Which of P, Q, G, T1 and T2 are needed: three empty orbitals and three lone pairs of BS⁺ at 2.60 Å

BS⁺, with its nuclei 2.60 Å apart along z. We keep 6 electrons in 6 localized RHF/cc-pVDZ orbitals, and freeze the other 14. Filled in the mean field: 1 = s(B), 2 = px(S), 3 = py(S). Empty: 4 = px(B), 5 = py(B), 6 = pz(S).

H = Σ h_pq E_pq + ½ Σ (pq|rs)(E_pq E_rs − δ_qr E_ps), where E_pq = a_p†a_q + b_p†b_q, and a and b annihilate up and down electrons. Our bounds are for this finite model, defined by these rounded integrals, with h_pq = h_qp, (pq|rs) = (qp|rs) = (rs|pq) and all others zero. All energies are in millihartree.
h11 = −2206, h22 = −2275, h33 = −2275, h44 = −1897, h55 = −1897, h66 = −2302, h16 = 69, h24 = 57, h35 = 57
(11|11) = 491, (11|22) = 211, (11|33) = 211, (11|44) = 460, (11|55) = 460, (11|66) = 223, (22|22) = 459, (22|33) = 409, (22|44) = 209, (22|55) = 204, (22|66) = 420, (33|33) = 459, (33|44) = 204, (33|55) = 209, (33|66) = 420, (44|44) = 467, (44|55) = 420, (44|66) = 213, (55|55) = 467, (55|66) = 213, (66|66) = 484
(12|12) = 4, (13|13) = 4, (14|14) = 93, (15|15) = 93, (16|16) = 14, (23|23) = 25, (24|24) = 19, (25|25) = 2, (26|26) = 26, (34|34) = 2, (35|35) = 19, (36|36) = 26, (45|45) = 24, (46|46) = 4, (56|56) = 4
(11|16) = 43, (11|24) = 44, (11|35) = 44, (22|16) = −30, (22|24) = −51, (22|35) = −41, (33|16) = −30, (33|24) = −41, (33|35) = −51, (44|16) = 41, (44|24) = 45, (44|35) = 38, (55|16) = 41, (55|24) = 38, (55|35) = 45, (66|16) = −37, (66|24) = −42, (66|35) = −42
(12|14) = 17, (12|26) = −4, (12|46) = 3, (13|15) = 17, (13|36) = −4, (13|56) = 3, (14|26) = −1, (14|46) = 17, (15|36) = −1, (15|56) = 17, (16|24) = 13, (16|35) = 13, (23|25) = −5, (23|34) = −5, (23|45) = 3, (24|35) = 16, (25|34) = 2, (25|45) = 4, (26|46) = −5, (34|45) = 4, (36|56) = −5

We want the energy E of the lowest singlet to within 4. In which order should the standard conditions be added, and which make others redundant? The variational 2-RDM (two-electron reduced density matrix) lower bound, or bootstrap, is a semidefinite program. Its unknowns are the one- and two-body moments (expectation values), and it minimizes ⟨H⟩ under conditions that the true state meets. The moments that it finds, the minimizer, need not be those of any state. They can be taken real, and averaged over spin rotations and the changes of orbitals' signs that leave H unchanged. They obey the sum rules ⟨N⟩ = 6, ⟨E_pq N⟩ = 6⟨E_pq⟩ and ⟨S²⟩ = 0, with ⟨b_p†a_q S₊⟩ = 0 since S₊ = Σ a_p†b_p annihilates a singlet. The usual conditions are ⟨O†O⟩ ≥ 0 for every O that removes two electrons (the P condition), adds two (Q) or moves one (G), and each splits into a singlet and a triplet block by the spin of O. We start with G alone. We leave aside doublet T2, which is by far the largest block. At each step we try several further conditions, and keep the cheapest that meets the target, or else the cheapest that gains at least half as much as the best.

For orbital 1, say, α1 = a1†a1, β1 = b1†b1, α1′ = 1 − α1, n1 = E11, m1 = 2 − n1, S1 is its spin, and z1, s1 and d1 project on zero, single and double occupation. A configuration lists the number of electrons in each orbital. The upper bound comes from a truncated configuration-interaction (CI) trial state, here multireference CISD (up to two electrons moved from 222000, 220002 or 202002), at −8899.716. Its main configurations, with their weights rounded down, are 222000 76.1%, 220002 6.7%, 202002 6.7%, 112101 2.1%, 121011 2.1%, 022200 1.7%. We build several such states with the help of full CI, which is affordable here, and pick one with a small error. Full CI also guides the search, by showing how much is left to gain. Numbers are computed in floating point unless they are called proved. Proved bounds are rounded outwards. Unproved energies and gains can be off by 1 in their last digit, as we round them so that they add up. Working uses the printed numbers, an expectation value given without working uses the unrounded moments, and a 0 may be a small number rounded.

Step 1. G alone gives −8977.659, which leaves a gap of 77.943. We show a few of the moments, rounded, in units of 10⁻³. We mostly pick ones that differ a lot from the trial state's, or that a test below depends on.
moment | meaning | trial state | minimizer
d5 | py(B) doubly occupied | 22 | −45
n6 | electrons in pz(S) | 335 | 759
S2·S5 | spin correlation of px(S) and py(B) | 0 | −186
S3·S4 | spin correlation of py(S) and px(B) | 0 | −186
E61 | an electron from s(B) to pz(S) | −97 | −211
E32² | a pair from px(S) to py(S) | 143 | −324
E51² | a pair from s(B) to py(B) | −277 | −423
Against the trial state, the minimizer changes the terms of H that move no electrons by +38.96. Among the others, it saves most on moving an electron from s(B) to pz(S) (−23.23), then an electron from px(S) to px(B) (−20.78), then an electron from py(S) to py(B) (−20.78).
With K = n4 + n5 + n6 electrons excited, ⟨K(K − 1)⟩/⟨K⟩ would be 1 for double excitations alone. It is 1.11 in the trial state and 1.86 in the minimizer, whose excitations come in larger bunches.

To find the numbered tests, we scan thousands of simple inequalities at the minimizer, and pick a few that it breaks, favouring short ones with a large estimated gain.

(1) This tests the amplitude for moving a pair from px(S) to py(S) with the Q operators u = a2†b2†, v = a3†b3† and w = a6†b6†.
⟨u†u⟩ = ⟨α2′β2′⟩ = ⟨z2⟩ = 14
⟨v†v⟩ = ⟨α3′β3′⟩ = ⟨z3⟩ = 14
⟨w†w⟩ = ⟨α6′β6′⟩ = ⟨1 − n6 + d6⟩ = 1000 − 759 + 262 = 503
⟨u†v⟩ = ⟨a3†b3†b2a2⟩ = ⟨½ E32²⟩ = ½(−324) = −162
⟨u†w⟩ = ⟨a6†b6†b2a2⟩ = ⟨½ E62²⟩ = ½(−623) = −311.5
⟨v†w⟩ = ⟨a6†b6†b3a3⟩ = ⟨½ E63²⟩ = ½(−623) = −311.5
For O = 2u + 2v + w, ⟨O†O⟩ = 4(14) + 4(14) + 503 + 8(−162) + 4(−311.5) + 4(−311.5) = −3173, which is impossible. The trial state gives 44.

(2) This tests the amplitude for moving a pair from s(B) to py(B) with the P operators u = a5b5, v = a1b1 and w = a3b5.
⟨u†u⟩ = ⟨α5β5⟩ = ⟨d5⟩ = −45, which is already impossible
⟨v†v⟩ = ⟨α1β1⟩ = ⟨1 − m1 + z1⟩ = 1000 − 266 + 65 = 799
⟨w†w⟩ = ⟨α3β5⟩ = ⟨½ n5 − ¼ m3n5 − ⅓ S3·S5⟩ = ½(320) − ¼(355) − ⅓(−165) ≈ 126
⟨u†v⟩ = ⟨a5†b5†b1a1⟩ = ⟨½ E51²⟩ = ½(−423) = −211.5
⟨u†w⟩ = ⟨a5†a3β5⟩ = ⟨½ E53n5⟩ = ½(−125) = −62.5
⟨v†w⟩ = ⟨a3†b5†b1a1⟩ = ⟨½ E31E51⟩ = ½(−3) = −1.5
For O = 4u + v + w, ⟨O†O⟩ = 16(−45) + 799 + 126 + 8(−211.5) + 8(−62.5) + 2(−1.5) = −1990, which is impossible. The trial state gives 196.

Erdahl's T1 condition is ⟨O†O + OO†⟩ ≥ 0 for any sum O of products of three annihilators. The three-body terms cancel. T2 is like T1, but for products of a creator followed by two annihilators. Doublet or quartet limits O to that spin.
A condition's cost is its number of Lagrange multipliers: one for an equation or inequality, and r(r + 1)/2 for each spin block with r rows, which makes 2034 for P, Q and G. Its least eigenvalue is that of its matrix at the current minimizer, in the moments' units, with a row for each distinct product of operators. Its gain is the rise in the bound when we add it and solve again.
condition | cost | least eigenvalue | gain
singlet P | 231 | −354 | 39.666
triplet P | 120 | 8.8 | 0.000
singlet Q | 231 | −480 | 33.877
triplet Q | 120 | −62 | 3.104
doublet T1 | 2485 | −436 | 47.698
quartet T1 | 210 | −17 | 0.545
quartet T2 | 4095 | −266 | 28.097
We keep singlet P, and the gap falls to 38.277.

Step 2.
moment | meaning | trial state | minimizer
n6 | electrons in pz(S) | 335 | 603
S2·S3 | spin correlation of px(S) and py(S) | 0 | −120
E42 | an electron from px(S) to px(B) | 95 | 141
E53 | an electron from py(S) to py(B) | 95 | 141
E32² | a pair from px(S) to py(S) | 143 | −163
⟨K(K − 1)⟩/⟨K⟩ is 1.63, against 1.11 in the trial state.

(3) This tests the amplitude for moving a pair from py(S) to pz(S) with the T1 operators u = a3b3a5, v = a2b2a5 and w = a5a6b6, writing (u,v) for ⟨u†v + vu†⟩.
(u,u) = ⟨α3β3α5 + α3′β3′α5′⟩ = ⟨½ n5 + z3 − ½ m3n5⟩ = ½(177) + 61 − ½(233) = 33
(v,v) = ⟨α2β2α5 + α2′β2′α5′⟩ = ⟨½ n5 + z2 − ½ m2n5⟩ = ½(177) + 61 − ½(51) = 124
(w,w) = ⟨α5α6β6 + α5′α6′β6′⟩ = ⟨1 − ½ n5 − n6 + d6 + ½ n5n6⟩ = 1000 − ½(177) − 603 + 279 + ½(174) = 674.5
(u,v) = ⟨a3†b3†b2a2⟩ = ⟨½ E32²⟩ = ½(−163) = −81.5
(u,w) = ⟨a6†b6†b3a3⟩ = ⟨½ E63²⟩ = ½(−570) = −285
(v,w) = ⟨a6†b6†b2a2⟩ = ⟨½ E62²⟩ = ½(−570) = −285
For O = 5u + 4v + 3w, (O,O) = 25(33) + 16(124) + 9(674.5) + 40(−81.5) + 30(−285) + 24(−285) = −9770.5, which is impossible. The trial state gives 934.

(4) This tests the amplitude for moving a pair from px(S) to pz(S) with the Q operators u = a2†b2†, v = a3†b3† and w = a6†b6†.
⟨u†u⟩ = ⟨α2′β2′⟩ = ⟨z2⟩ = 61
⟨v†v⟩ = ⟨α3′β3′⟩ = ⟨z3⟩ = 61
⟨w†w⟩ = ⟨α6′β6′⟩ = ⟨1 − n6 + d6⟩ = 1000 − 603 + 279 = 676
⟨u†v⟩ = ⟨a3†b3†b2a2⟩ = ⟨½ E32²⟩ = ½(−163) = −81.5
⟨u†w⟩ = ⟨a6†b6†b2a2⟩ = ⟨½ E62²⟩ = ½(−570) = −285
⟨v†w⟩ = ⟨a6†b6†b3a3⟩ = ⟨½ E63²⟩ = ½(−570) = −285
For O = 3u + 3v + 2w, ⟨O†O⟩ = 9(61) + 9(61) + 4(676) + 18(−81.5) + 12(−285) + 12(−285) = −4505, which is impossible. The trial state gives 74.

condition | cost | least eigenvalue | gain
triplet P | 120 | 1.9 | 0.000
singlet Q | 231 | −209 | 11.110
triplet Q | 120 | −1.0 | 0.001
doublet T1 | 2485 | −206 | 22.064
quartet T1 | 210 | −24 | 1.456
quartet T2 | 4095 | −198 | 15.881
The last addition has cut the gain of triplet Q from 3.104 to 0.001. We keep singlet Q, and the gap falls to 27.167.

Step 3.
moment | meaning | trial state | minimizer
z1 | s(B) empty | 43 | 73
m1n4 | holes in s(B) times electrons in px(B) | 108 | 226
S2·S4 | spin correlation of px(S) and px(B) | −18 | −78
S3·S5 | spin correlation of py(S) and py(B) | −18 | −78
E42 | an electron from px(S) to px(B) | 95 | 170
⟨K(K − 1)⟩/⟨K⟩ is 1.70, against 1.11 in the trial state.

(5) W = S1·S6 − S1·S5 vanishes unless s(B) has an unpaired electron. If only orbital 6 has one too, W ≥ −¾, and if only 5 has, W ≥ −¼. If both have, W is 0 in the quartet and ±½√3 in the doublets. So, rounding down, W ≥ −⅞ s1.
⟨⅞ s1 + S1·S6 − S1·S5⟩ = ⅞(51) + (−57) − 22 ≈ −34, which is impossible. The trial state gives 6.8.

(6) This tests the spins and occupations of s(B), px(B) and py(B) with the T1 operators u = b1a4a5, v = a1a4b5 and w = a1b4a5.
(u,u) = ⟨β1α4α5 + β1′α4′α5′⟩ = ⟨½ m1 − ¼ m1n4 − ¼ m1n5 + ¼ n4n5 − ⅓ S1·S4 − ⅓ S1·S5 + ⅓ S4·S5⟩ = −9, which is already impossible
(v,v) = ⟨α1α4β5 + α1′α4′β5′⟩ = ⟨½ m1 − ¼ m1n4 − ¼ m1n5 + ¼ n4n5 + ⅓ S1·S4 − ⅓ S1·S5 − ⅓ S4·S5⟩ = 0
(w,w) = ⟨α1β4α5 + α1′β4′α5′⟩ = ⟨½ m1 − ¼ m1n4 − ¼ m1n5 + ¼ n4n5 − ⅓ S1·S4 + ⅓ S1·S5 − ⅓ S4·S5⟩ = 0
(u,v) = ⟨−a1†b5†b1a5⟩ = ⟨⅔ S1·S5⟩ = 14
(u,w) = ⟨−a1†b4†b1a4⟩ = ⟨⅔ S1·S4⟩ = 14
(v,w) = ⟨−a4†b5†b4a5⟩ = ⟨⅔ S4·S5⟩ = 5
For O = 2u − v − w, (O,O) = 4(−9) + 0 + 0 − 4(14) − 4(14) + 2(5) = −138, which is impossible. The trial state gives 37.

condition | cost | least eigenvalue | gain
triplet P | 120 | −1.1 | 0.001
triplet Q | 120 | −7.3 | 0.070
doublet T1 | 2485 | −39 | 13.940
quartet T1 | 210 | −19 | 1.649
quartet T2 | 4095 | −41 | 8.862
We keep doublet T1, and the gap falls to 13.227.

Step 4.
moment | meaning | trial state | minimizer
m1n4 | holes in s(B) times electrons in px(B) | 108 | 170
S2·S3 | spin correlation of px(S) and py(S) | 0 | −23
S2·S4 | spin correlation of px(S) and px(B) | −18 | −73
S3·S5 | spin correlation of py(S) and py(B) | −18 | −73
E42 | an electron from px(S) to px(B) | 95 | 142
Against the trial state, the minimizer changes the terms of H that move no electrons by +19.63. Among the others, it saves most on moving an electron from px(S) to px(B) (−11.07), then an electron from py(S) to py(B) (−11.07), then an electron from s(B) to pz(S) (−5.75).

(7) This tests the spins and occupations of px(S) and py(S) with the Q operators u = a2†b3† and v = b2†a3†.
⟨u†u⟩ = ⟨α2′β3′⟩ = ⟨¼ m2m3 − ⅓ S2·S3⟩ = ¼(−5) − ⅓(−23) ≈ 6.4
⟨v†v⟩ = ⟨β2′α3′⟩ = ⟨¼ m2m3 − ⅓ S2·S3⟩ = ¼(−5) − ⅓(−23) ≈ 6.4
⟨u†v⟩ = ⟨−a2†b3†b2a3⟩ = ⟨⅔ S2·S3⟩ = ⅔(−23) ≈ −15.3
For O = u + v, ⟨O†O⟩ = 6.4 + 6.4 + 2(−15.3) = −17.8, which is impossible. The trial state gives 1.5.

(8) X = n4 + n5 − m1, the electrons in s(B), px(B) and py(B) less 2, takes integer values, so X² ≥ X.
⟨X⟩ = ⟨n4 + n5 − m1⟩ = 167 + 167 − 192 = 142
⟨X²⟩ = ⟨m1 + n4 + n5 + 2 z1 + 2 d4 + 2 d5 − 2 m1n4 − 2 m1n5 + 2 n4n5⟩ = 192 + 167 + 167 + 2(49) + 2(27) + 2(27) − 2(170) − 2(170) + 2(19) = 90
⟨½X(X − 1)⟩ = ½(90) − ½(142) = −26, which is impossible. The trial state gives 6.2.

condition | cost | least eigenvalue | gain
triplet P | 120 | 3.5 | 0.000
triplet Q | 120 | −9.9 | 0.136
quartet T1 | 210 | 2.4 | 0.000
quartet T2 | 4095 | −13 | 0.873
We keep quartet T2, and the gap falls to 12.354.

In one more step we solve with 3 conditions, but the one that we would keep narrows the gap by under 1%. We stop without it.

The bound falls short of the target.

T2′ extends T2 by letting each of its two squares add its own single annihilators, on any of the same orbitals, to O.
We are left with singlet G, triplet G, singlet P, singlet Q, doublet T1 and quartet T2, which cost 8374 and leave 12.354. For comparison, P, Q and G leave 27.066, and all nine blocks leave 12.331. Adding all of T2′ to those, at a cost of 30201, would leave 8.183.

For the conditions that we kept, the Lagrange multipliers write H as a constant plus terms with nonnegative expectation values (a sum-of-squares certificate, too long to print). Rounding them and the trial state, checking in exact arithmetic and rounding the result outwards proves −8912.071 ≤ E ≤ −8899.716.
Evaluating the certificate in the trial state shows where the remaining gap is, rounded so as to add up: 6.310 in singlet G, 0.400 in triplet G, 0.848 in singlet P, 0.821 in singlet Q, 2.749 in doublet T1 and 1.226 in quartet T2. Full CI gives −8900.376, so 0.660 of the gap is the trial state's own error.